Density-matrix conditions for a seven-site cluster with 10 bonds in the attractive Hubbard model

The seven sites have one orbital each, and the 10 bonds are 1–2–3–4–5, 1–3, 1–4, 1–5, 1–7, 3–7 and 4–6. The Hamiltonian is H = −t Σ hᵢⱼ + U Σ nᵢ↑nᵢ↓, where hᵢⱼ = Σσ (c†ᵢσ cⱼσ + h.c.) hops along a bond. Here t = 1 and U = −2, so energies are in units of t.

We bound E₀, the lowest energy of this finite lattice model with six electrons and any spin, by minimizing ⟨H⟩ under conditions that every two-electron density matrix obeys. The dual solutions are verified in interval arithmetic.

Bounds are rounded outwards (lower ones down, upper ones up, after a tiny safety margin that can shift even round values). Gaps, gains and their percentages come from the printed numbers, and those marked ≤ are rounded up.

The one-electron levels are −3.335, −1.036, −0.200, 0, 0.858, 1.592 and 2.120, so six free electrons close a shell below a gap of 0.200. The best determinant found gives E₀ ≤ −12.3096 and a Lanczos vector of spin 0 over 1225 determinants gives E₀ ≤ −12.5792, a correlation energy of 0.2696.

Averaged over spin rotations and the symmetry (2↔7), the one- and two-electron density matrices have 437 distinct entries, which fix ⟨H⟩ and are tied by ⟨Σnᵢ⟩ = 6 and ⟨c†c(Σnᵢ − 6)⟩ = 0. Condition D asks for ⟨A†A⟩ ≥ 0 for every combination A of products cc, which gives blocks of 28 singlet and 21 triplet pairs. Alone, it lets all 15 electron pairs take the ground state of two electrons with the one-body terms divided by 5. That energy is at least −2.3595 for a singlet and −0.8741 for a triplet, so E₀ ≥ 15×(−2.3595) = −35.3925. This puts 4.13 electrons in one orbital.

Q does the same for c†c†, and G for c†c less a constant, with 49 charge and 49 spin operators. T1 and T2 ask for ⟨A†A + AA†⟩ ≥ 0 with A made of ccc or of c†cc, in which three-electron terms cancel; T2 has 343 spin-½ and 147 spin-3/2 operators. Symmetry splits the blocks further.

conditions | largest block | seconds | E₀ ≥ | gap/correlation energy
DQ | 22 | 0.1 | −31.388 | 6977%
DG | 37 | 0.2 | −12.682 | 38%
DQG | 37 | 0.2 | −12.6536 | 28%
DQG + T1 | 76 | 0.5 | −12.6229 | 16%
DQG + T2 terms within a bond | 54 | 0.3 | −12.6536 | 28%
DQG + T2 terms on any two sites | 99 | 0.5 | −12.6276 | 18%
DQG + T1 + T2 | 234 | 4.7 | −12.5873 | 3.0%

The optima found violate the missing conditions by these lowest eigenvalues, for A with a unit vector of coefficients over distinct products of spin orbitals.

optimum | Q (singlet, triplet) | G (charge, spin) | T1 (spin ½, 3/2) | T2 (spin ½, 3/2)
D | −1.5, −1.5 | −3.5, −8.3 | −1.8, −1.8 | −8.3, −8.3
DQ | imposed | −2.0, −2.0 | −0.48, −0.48 | −2.1, −2.1
DG | −0.024, ≈ 0 | imposed | −0.027, −0.0064 | −0.046, −0.019
DQG | imposed | imposed | −0.015, −0.0056 | −0.025, −0.014
DQG + T1 | imposed | imposed | imposed | −0.0074, −0.0056

A most violated T2 operator at the DQG optimum has 2%, 42% and 56% of its weight on one, two and three sites. Of the 0.0663 that T1 and T2 gain together, T1 alone brings 46% and T2 within bonds 0%. Taking one block out of DQG lowers its unrounded bound by 18.578 for G's spin block, 0.028 for Q's singlets, 0.019 for D's singlets, 0.019 for G's charge block and 0.002 for D's triplets, and by under 0.001 for Q's triplets. Some of the uncertified optimal moments compare with the symmetry-averaged trial state's as follows.

moment | DQ | DQG | all five | trial state
⟨n₁⟩ | 0.754 | 0.665 | 0.657 | 0.655
⟨n₂⟩ | 0.905 | 0.500 | 0.447 | 0.434
⟨n₃⟩ | 0.832 | 0.751 | 0.761 | 0.763
⟨n₄⟩ | 0.801 | 0.782 | 0.761 | 0.755
⟨n₅⟩ | 0.881 | 1.355 | 1.412 | 1.428
⟨n₁↑n₁↓⟩ | 1.854 | 0.163 | 0.142 | 0.139
⟨n₂↑n₂↓⟩ | 2.243 | 0.137 | 0.105 | 0.097
⟨n₃↑n₃↓⟩ | 2.053 | 0.200 | 0.195 | 0.194
⟨n₄↑n₄↓⟩ | 1.968 | 0.222 | 0.201 | 0.197
⟨n₅↑n₅↓⟩ | 2.184 | 0.546 | 0.563 | 0.570
⟨h₁₂⟩ | 0.200 | 0.687 | 0.689 | 0.688
⟨h₁₃⟩ | 0.087 | 0.976 | 0.990 | 0.994
⟨h₁₄⟩ | 0.147 | 0.668 | 0.666 | 0.666
⟨h₁₅⟩ | 0.212 | 0.896 | 0.913 | 0.915
⟨h₂₃⟩ | 0.138 | 0.996 | 1.010 | 1.015
⟨S₁·S₂⟩ | −0.012 | −0.040 | −0.042 | −0.043
⟨S₁·S₃⟩ | −0.002 | −0.071 | −0.078 | −0.080
⟨S₁·S₄⟩ | −0.007 | −0.034 | −0.039 | −0.040
⟨S₁·S₅⟩ | −0.013 | −0.060 | −0.067 | −0.068
natural occupation 2 | 0.968 | 1.908 | 1.929 | 1.938
natural occupation 3 | 0.968 | 1.782 | 1.862 | 1.881
natural occupation 4 | 0.968 | 0.196 | 0.111 | 0.090
natural occupation 5 | 0.878 | 0.085 | 0.076 | 0.072

As the electron number N varies, the first three rungs give these lower bounds.

N | best determinant | trial spin | E₀ ≤ | DQ | DG | DQG | last gap/correlation energy
2 | −7.08090 | 0 | −7.16441 | −7.16442 | −7.16442 | −7.16442 | ≤0.02%
3 | −8.346 | 1/2 | −8.461 | −10.159 | −8.516 | −8.508 | 41%
4 | −10.001 | 0 | −10.328 | −15.149 | −10.353 | −10.351 | 7.0%
5 | −10.758 | 1/2 | −11.044 | −22.300 | −11.430 | −11.411 | 128%
6 | −12.3096 | 0 | −12.5792 | −31.388 | −12.682 | −12.6536 | 28%
7 | −12.748 | 1/2 | −13.051 | −42.001 | −13.650 | −13.549 | 164%
8 | −14.236 | 0 | −14.529 | −33.814 | −14.637 | −14.597 | 23%